Cutting a 16-site piece of the square lattice into fragments: lower bounds in the attractive Hubbard model

The sites, with one orbital each, lie on a square grid:

     1   2
 3   4   5
 6       7   8   9
10  11  12  13  14
15  16

The 20 nearest-neighbour bonds are 1–2, 3–4–5, 7–8–9, 10–11–12–13–14, 15–16, 1–4, 2–5, 3–6, 5–7, 6–10, 7–12, 8–13, 9–14, 10–15 and 11–16. The Hamiltonian is H = −t Σ hᵢⱼ + U Σ nᵢ↑nᵢ↓, where hᵢⱼ = Σσ (c†ᵢσ cⱼσ + h.c.) hops along a bond. Here t = 1 and U = −6, so energies are in units of t.

We bound E₀, the lowest energy of this finite lattice model with 14 electrons, using interacting pieces of at most six sites.

Bounds are rounded outwards (lower ones down, upper ones up, after a tiny safety margin that can shift even round values). Gaps and percentages come from the printed numbers.

From above, the best determinant found gives −47.691 and a matrix-product state of bond dimension 200 gives E₀ ≤ −49.418, with a hopping energy of −13.2. For a lower bound, put xᵢ = nᵢ − 1 and qᵢ = xᵢ²/2. Since Σxᵢ = −2, the on-site terms equal −6Σqᵢ + 6, and any multiple μ(Σxᵢ + 2) can be subtracted. If H is cut into pieces, E₀ is at least the sum of their lowest eigenvalues, each taken over all electron numbers N and spins S (Anderson's bound).

Start with the bonds. Each term is shared equally among those of the 20 pieces that contain it. Here μ = −1.2, which leaves a constant of 8.4. Like pieces share a row.

piece | how many | N, S | energy ≥
−h₁₂ − 3(q₁ + q₂) + 0.6(x₁ + x₂) | 4 | 0, 0 | −4.201
−h₁₄ − 3q₁ − 2q₄ + 0.6x₁ + 0.4x₄ | 8 | 2, 0 | −3.636
−h₄₅ − 2(q₄ + q₅) + 0.4(x₄ + x₅) | 8 | 2, 0 | −3.237

So E₀ ≥ 8.4 − 4×4.201 − 8×3.636 − 8×3.237 = −63.388. The pieces' ground states disagree: ⟨q₁⟩ is 0.387 in {1, 4} but 0.500 in {1, 2} (the symmetry-averaged trial state has 0.449). Moving a little of a term to the piece where it contributes the higher energy raises the sum.

The next table tunes the shares, then adds a free-electron piece that spans the whole graph (its minimum is −Σ|one-electron levels|), and then lets overlapping pieces trade terms Sᵢ·Sⱼ, xᵢxⱼ and longer hops that cancel in the sum. Each entry has its own tuned μ. A piece that lies inside a larger one is dropped. A linking piece is a bond that those rings miss, with its neighbours if that makes at most six.

pieces | how many | sites in each | equal | tuned | free piece | trades | gap/hopping energy | seconds
bonds | 20 | 2 | −62.91 | −62.26 | −58.15 | −58.15 | 66% | 1.2
stars (a site and its neighbours) | 16 | 3–4 | −54.72 | −52.26 | −52.26 | −52.22 | 21% | 1.8
connected triples | 32 | 3 | −56.59 | −54.65 | −54.39 | −54.07 | 35% | 2.4
squares with linking pieces | 9 | 4–6 | −53.47 | −51.07 | −51.07 | −50.87 | 11% | 7.3
connected sets of four | 48 | 4 | −55.73 | −51.35 | −51.35 | −51.02 | 12% | 22
fused squares (joined in pairs where they share a bond) with linking pieces | 8 | 4–6 | −53.05 | −50.56 | −50.56 | −50.37 | 7.2% | 10
bonds with all their neighbours | 11 | 4–6 | −53.27 | −50.06 | −50.06 | −50.02 | 4.6% | 39

For the bonds with all their neighbours, the three steps remove 83%, 0% and 1% of the equal shares' gap.

Here is a whole certificate on the bonds with all their neighbours, with the shares from the column “tuned” rounded. Here μ = −0.18, which leaves a constant of 6.36. Copies are images under the twofold symmetry of H. A piece's slack is its mean in the symmetry-averaged trial state less its bound.

piece | copies | N, S | energy ≥ | slack
−(h₁₂ + h₁₄ + h₂₅ + h₄₅) − 0.5h₃₄ − 0.51h₅₇ − 6(q₁ + q₂) − 0.21q₃ − 5.73q₄ − 5.83q₅ + 0.17q₇ + 0.18(x₁ + x₂) + 0.05x₃ + 0.11x₄ + 0.14x₅ + 0.06x₇ | 2 | 4, 0 | −13.876 | 0.098
−0.01(q₃ + q₄) | 2 | tie, 0 to 4 electrons | −0.011 | 0.002
−0.01q₅ − 0.02q₇ | 2 | tie, 0 to 4 electrons | −0.016 | 0.003
−0.5(h₃₄ + h₆,₁₀) − h₃₆ − 5.78(q₃ + q₆) − 0.26(q₄ + q₁₀) + 0.13(x₃ + x₆) + 0.07(x₄ + x₁₀) | 1 | 4, 0 | −7.023 | 0.134
−0.02q₇ − 0.01q₈ | 2 | tie, 0 to 4 electrons | −0.016 | 0.003
−0.49(h₅₇ + h₁₁,₁₂) − 0.57(h₇₈ + h₁₂,₁₃) − 0.96h₇,₁₂ − 0.17h₈,₁₃ − 0.16(q₅ + q₁₁) − 6.24(q₇ + q₁₂) − 0.94(q₈ + q₁₃) + 0.04(x₅ + x₁₁) + 0.08(x₇ + x₁₂) + 0.03(x₈ + x₁₃) | 1 | 6, 0 | −8.671 | 0.253
−0.43(h₇₈ + h₁₂,₁₃) − 0.04h₇,₁₂ − (h₈₉ + h₉,₁₄ + h₁₃,₁₄) − 0.83h₈,₁₃ + 0.11(q₇ + q₁₂) − 5.05(q₈ + q₁₃) − 6(q₉ + q₁₄) + 0.04(x₇ + x₁₂) + 0.15(x₈ + x₁₃) + 0.18(x₉ + x₁₄) | 1 | 6, 0 | −12.910 | 0.064

So E₀ ≥ 6.36 − 2×13.876 − 2×0.011 − 2×0.016 − 7.023 − 2×0.016 − 8.671 − 12.910 = −50.082. The slacks of all copies add up to 0.663, which is this certificate's gap up to rounding, and 38% of that lies in the piece on {5, 7, 8, 11, 12, 13}. The best entry in the table of all the cuts gives −50.02 ≤ E₀ ≤ −49.418.